Gap of a valence-bond solid of spin 3

An infinite chain repeats the sites A, B, of spins 3, 3. H = Σhᵢ has P(6) on AB and P(2) + P(3) + P(4) + P(5) + 2P(6) on BA, where P(J) projects two neighbours on total spin J. Bound the bulk gap Δ.

All bounds are rounded outwards (lower ones down, upper ones up). The percentage width comes from the printed bounds, as does the percentage after “at least”, which is rounded down.

The ground state Ω has n = 1, 5 spin-½ singlets on AB, BA, which caps J at 5, 1, and is unique by the AKLT argument. With x = Sᵢ·Sᵢ₊₁:
AB: J = 0, 1, 2, 3, 4, 5, 6 has x = −12, −11, −9, −6, −2, 3, 9, so h = (x + 12)(x + 11)(x + 9)(x + 6)(x + 2)(x − 3)/7484400
BA: J = 0, 1, 2, 3, 4, 5, 6 has x = −12, −11, −9, −6, −2, 3, 9, so h = (x + 12)(x + 11)(83x⁴ − 422x³ − 3399x² + 522x + 51516)/3742200

Upper bounds. The single mode ΣuᵢSᵢᶻΩ is orthogonal to Ω. Sᵢᶻ raises a bond's total spin J by at most 1, so the bond costs K|uᵢ − uᵢ₊₁|², with K the product of the top J's probability, the mean squared matrix element and the first penalty. Correlations are ⟨SᵢᶻSⱼᶻ⟩ = (Sᵢ+1)(Sⱼ+1)/3 times −n/(n+2) for each bond between.
bond | J: probability | squared element | K | −n/(n+2)
AB | 0: 1/21, 1: 20/147, 2: 10/49, 3: 5/21, 4: 11/49, 5: 22/147 | 5 → 6: 13/22 | 13/147 | −1/3
BA | 0: 3/7, 1: 4/7 | 1 → 2: 5/2 | 10/7 | −5/7
For uᵢ = (−1)ⁱ a cell has energy 892/147 and squared norm 88/3, so Δ ≤ 223/1078. Optimizing a plane wave that alters Ω's matrix-product tensors on 1, 2 sites (16, 184 parameters, 0.2 s) gives Δ ≤ 0.141, 0.110 at a phase per cell of 0. On 1 site, waves with Sᶻ = 0, 1, 2 give 0.141, 0.141, 0.538.

On three sites the penalized spins of the two bonds overlap by 6j symbols. The lowest sectors of h₁ + h₂ with several states in which both bonds can be penalized:
sites | total spin | bond spins | overlaps | least nonzero level
ABA | 3 | 6 × 2,3,4,5,6 | [[5√65/84,√91/42,3√13/154,√143/924,1/924]] | 0.4643
ABA | 4 | 6 × 2,3,4,5,6 | [[√65/12,√1001/66,√195/66,√55/132,1/132]] | (E − 1)³(8712E³ − 34848E² + 37207E − 4719) = 0, E = 0.1461
ABA | 5 | 6 × 2,3,4,5,6 | [[√1430/66,√2002/66,3√10/22,√110/66,1/33]] | 1
ABA | 6 | 6 × 3,4,5,6 | [[√462/33,3√6/11,2√33/33,1/11]] | 1
ABA | 7 | 6 × 4,5,6 | [[2√17/11,√187/22,5/22]] | 1
ABA | 8 | 6 × 5,6 | [[√3/2,1/2]] | 3/2
BAB has the same least levels as ABA.
Over all sectors, listed or not, the nonzero levels are at least 0.146 on ABA and BAB. As H² ≥ Σ(hᵢ + hᵢ₊₁)² − Σhᵢ², and h² is at most its largest weight times h, H² ≥ γH holds with γ, set by BA, equal to 0.146 + 0.146 − 2, which is not positive.

Lower bounds. Let εₘ be the least nonzero level of m consecutive terms with open ends. Terms more than 1 apart commute, so their products are ≥ 0, and ‖h‖ ≤ 2. Squaring the block and adding its translates, as Knabe did, then gives Δ ≥ (mεₘ − 2)/(m − 1), which no length below makes positive. More flexibly, a semidefinite program makes Σᵢⱼhᵢhⱼ/(m − |i − j|) − γΣhᵢ/m + Y⊗1 − 1⊗Y ≥ 0 on the block, where Y acts on the excited states of m − 1 terms, within each total spin. Over all translates Y cancels and only distant products are missing, so H² ≥ γH and Δ ≥ γ.
m | largest matrix | εₘ ≥ | its total spin and sites | unknowns in Y | γ | seconds
2 | 7 | 0.1460 | 4, ABA | 6 | fails (≈ −0.71) | 0.07
3 | 33 | 0.1306 | 3, ABAB | 188 | fails (≈ −0.0098) | 0.5
4 | 189 | 0.1263 | 4, ABABA | 5778 | 0.0927 | 53

What mattered at m = 4. Each version of that inequality is limited by a worst block state (uncertified), whose products at distance 0, 1, … add up to about the best γ, in units of its energy. With Y = 0 it has 17, 33, 33, 17% of its energy on successive terms (averaged over degenerate states), whereas Y forces equal shares, on average over where the block starts.
version | % of its energy in the leading parts of h | products by distance | γ
Y = 0 | AB(6): 51, BA(2): 38, BA(3): 10, BA(4): 1, the rest: <1 | 1.000, −1.247, 0.144, 0.004 | none
no products beyond distance 1 | AB(6): 50, BA(2): 35, BA(3): 13, BA(4): 2, the rest: <1 | 1.000, −1.230 | none
full | AB(6): 54, BA(2): 38, BA(3): 7, BA(4): 1, the rest: <1 | 1.0000, −1.0873, 0.1736, 0.0065 | 0.0927

So 0.0927 ≤ Δ ≤ 0.110, a width of 16% of the upper bound. The bound from the best explicit u above is too high by at least 88%.